Young-diagram inequalities for the SU(3) dimerized J₁–J₂ chain

For each n ∈ ℤ, the sites aₙ and bₙ have three states (colours), P swaps two sites, and

H = Σₙ [4 P(aₙ, bₙ) − 3 P(bₙ, aₙ₊₁) + 6 [P(aₙ, aₙ₊₁) + P(bₙ, bₙ₊₁)]].

Bound the ground-state energy per cell, e, in exact rationals.

Bounds and percentage ranges are rounded outwards (lower ends down, upper ends up), but values after ≈ are rounded to the nearest. The gap and percentages come from the printed bounds.

Averaged over n, let x = ⟨P(aₙ, bₙ)⟩, y = ⟨P(bₙ, aₙ₊₁)⟩ and z = ⟨P(aₙ, aₙ₊₁) + P(bₙ, bₙ₊₁)⟩/2, so that e = 4x − 3y + 12z. A block here is two groups of sites, with one coupling inside each and one between them. The sum P(A) of all swaps in a group equals Σ(column − row) over the boxes of its Young diagram, which has at most three rows and is written by row lengths. The swaps across are P(A; B) = P(A ∪ B) − P(A) − P(B), and α⊗β → γ gives the diagrams of A, B and A ∪ B. A block's lowest level, averaged over its images under the lattice's symmetries, is a linear inequality on the means, and a linear program combines these.

Single bonds give x ≥ −1, y ≤ 1 and z ≥ −1, so e ≥ −4 − 3 − 12 = −19.

Blocks of three sites:
- 2P(b₁, a₂; a₁) − P(b₁, a₂) is least for [11]⊗[1] → [111], at 2(−3 + 1) − (−1) = −3, tied with [2]⊗[1] → [21], so 2x − y + 2z ≥ −3 (the last optimum had −5).
Then e = 2(2x − y + 2z) − y + 8z ≥ −6 − 1 − 8 = −15. An optimal point is x = 0, y = 1, z = −1. Such blocks of four, five or six gain nothing in x, y and z alone.

Bring in the uncoupled p = ⟨P(aₙ, aₙ₊₂) + P(bₙ, bₙ₊₂)⟩/2, which must cancel in the end:
- P(a₁, a₄; a₂, a₃) is least for [11]⊗[2] → [211], at −2 + 1 − 1 = −2, tied with [2]⊗[11] → [211] and [2]⊗[2] → [22], so z + p ≥ −1.
- 2P(a₁, a₃; a₂) − P(a₁, a₃) is least for [11]⊗[1] → [111], at 2(−3 + 1) − (−1) = −3, tied with [2]⊗[1] → [21], so 4z − p ≥ −3.
Then e = 2(2x − y + 2z) − y + (8/5)(z + p) + (8/5)(4z − p) ≥ −6 − 1 − 8/5 − 24/5 = −67/5 = −13.4. An optimal point is x = −1/5, y = 1, z = −4/5, p = −1/5.

Bring in the uncoupled q = ⟨P(aₙ, bₙ₊₁)⟩, which must cancel in the end:
- 3P(a₁, b₂, a₃; a₂) − P(a₁, b₂, a₃) is least for [21]⊗[1] → [211], at 3(−2 − 0) − 0 = −6, tied with [3]⊗[1] → [31], so 3x − y + 6z − p − q ≥ −6.
- 2P(a₁, b₃, a₄; a₂, a₃) + P(a₂, a₃) is least for [21]⊗[2] → [221], at 2(−2 − 0 − 1) + 1 = −5, tied with [3]⊗[11] → [311], so 2x + 5z + 4p + 2q ≥ −5.
- P(a₁, b₂, a₃, b₃, a₄; a₂) is least for [32]⊗[1] → [321], at 0 − 2 = −2, tied with [41]⊗[1] → [411], so x + 2z + p + q ≥ −2.
Then e = (3x − y + 6z − p − q) + (4/9)(2x + 5z + 4p + 2q) + (1/9)(x + 2z + p + q) − 2y + (8/9)(4z − p) ≥ −6 − 20/9 − 2/9 − 2 − 8/3 = −118/9 ≈ −13.1111. An optimal point is x = −7/36, y = 1, z = −7/9, p = −1/9, q = −5/36.

All two-group blocks of up to six among seven consecutive sites (ordered a₁, b₁, a₂, …), with 9 unknowns, give e ≥ −616/47 ≈ −13.1064 from 7 inequalities, a separate certificate that is not printed. The uncoupled p and q were picked with hindsight, by trying subsets of the means in this program's certificate.

From above, take products of antisymmetrized blocks. A swap is −1 inside one, and between blocks its mean is the chance of equal colours. Periods of 1, 2, 3 and 4 cells were searched.
- Single sites, repeated every two cells: give colour 1 to a₁, b₂ and colour 2 to b₁, a₂. Then x = 0, y = 1 and z = 0, so e ≤ −3.
- Pairs, repeated every three cells: antisymmetrize b₁b₂ in colours {1, 2} and a₂a₃ in colours {1, 2}; give colour 3 to a₁, b₃. Then x = (2×0 + 1/2)/3 = 1/6, y = (2×1/2 + 1)/3 = 2/3 and z = (4×0 − 2×1)/6 = −1/3, so e ≤ −16/3 ≈ −5.3333.
- Up to three sites, repeated every three cells: antisymmetrize a₁a₂a₃ in a singlet and b₁b₂b₃ in a singlet. Then x = 1/3, y = 1/3 and z = (−4×1 + 2×1/3)/6 = −5/9, so e ≤ −19/3 ≈ −6.3333.

Numerically, weighted clusters of 9 sites certify e ≥ −10.773 (2 s), and a matrix-product state of bond dimension 32 certifies e ≤ −9.899 (3 s). The gap between the rational bounds −616/47 (from all two-group blocks) and −19/3 is 6.77, about 48% of the best upper bound's depth below the infinite-temperature energy of 13/3. By the numerical bounds, the rational lower bound's own error is 34 to 48% of that gap.

The matrix-product state has x = −0.1357, y = 0.8438, z = −0.5688, p = 0.1018 and q = 0.1396 (uncertified). Its excess over −118/9, which includes its own error, is the sum of each inequality's slack times its multiplier:

inequality | slack | multiplier | product
3x − y + 6z − p − q ≥ −6 | 1.0949 | 1 | 1.0949
2x + 5z + 4p + 2q ≥ −5 | 2.5710 | 4/9 | 1.1427
x + 2z + p + q ≥ −2 | 0.9681 | 1/9 | 0.1076
y ≤ 1 | 0.1562 | 2 | 0.3124
4z − p ≥ −3 | 0.6230 | 8/9 | 0.5538

These products, from the rounded means, add up to 3.2114.

With coupling J on the z bonds, e = 4x − 3y + 2Jz. Leaving out the uncoupled pairs, the inequalities above give:

J | optimal x, y, z | e ≥
0 to 2 | −1, 1, 0 | −7
2 to 16 | 0, 1, −1 | −3 − 2J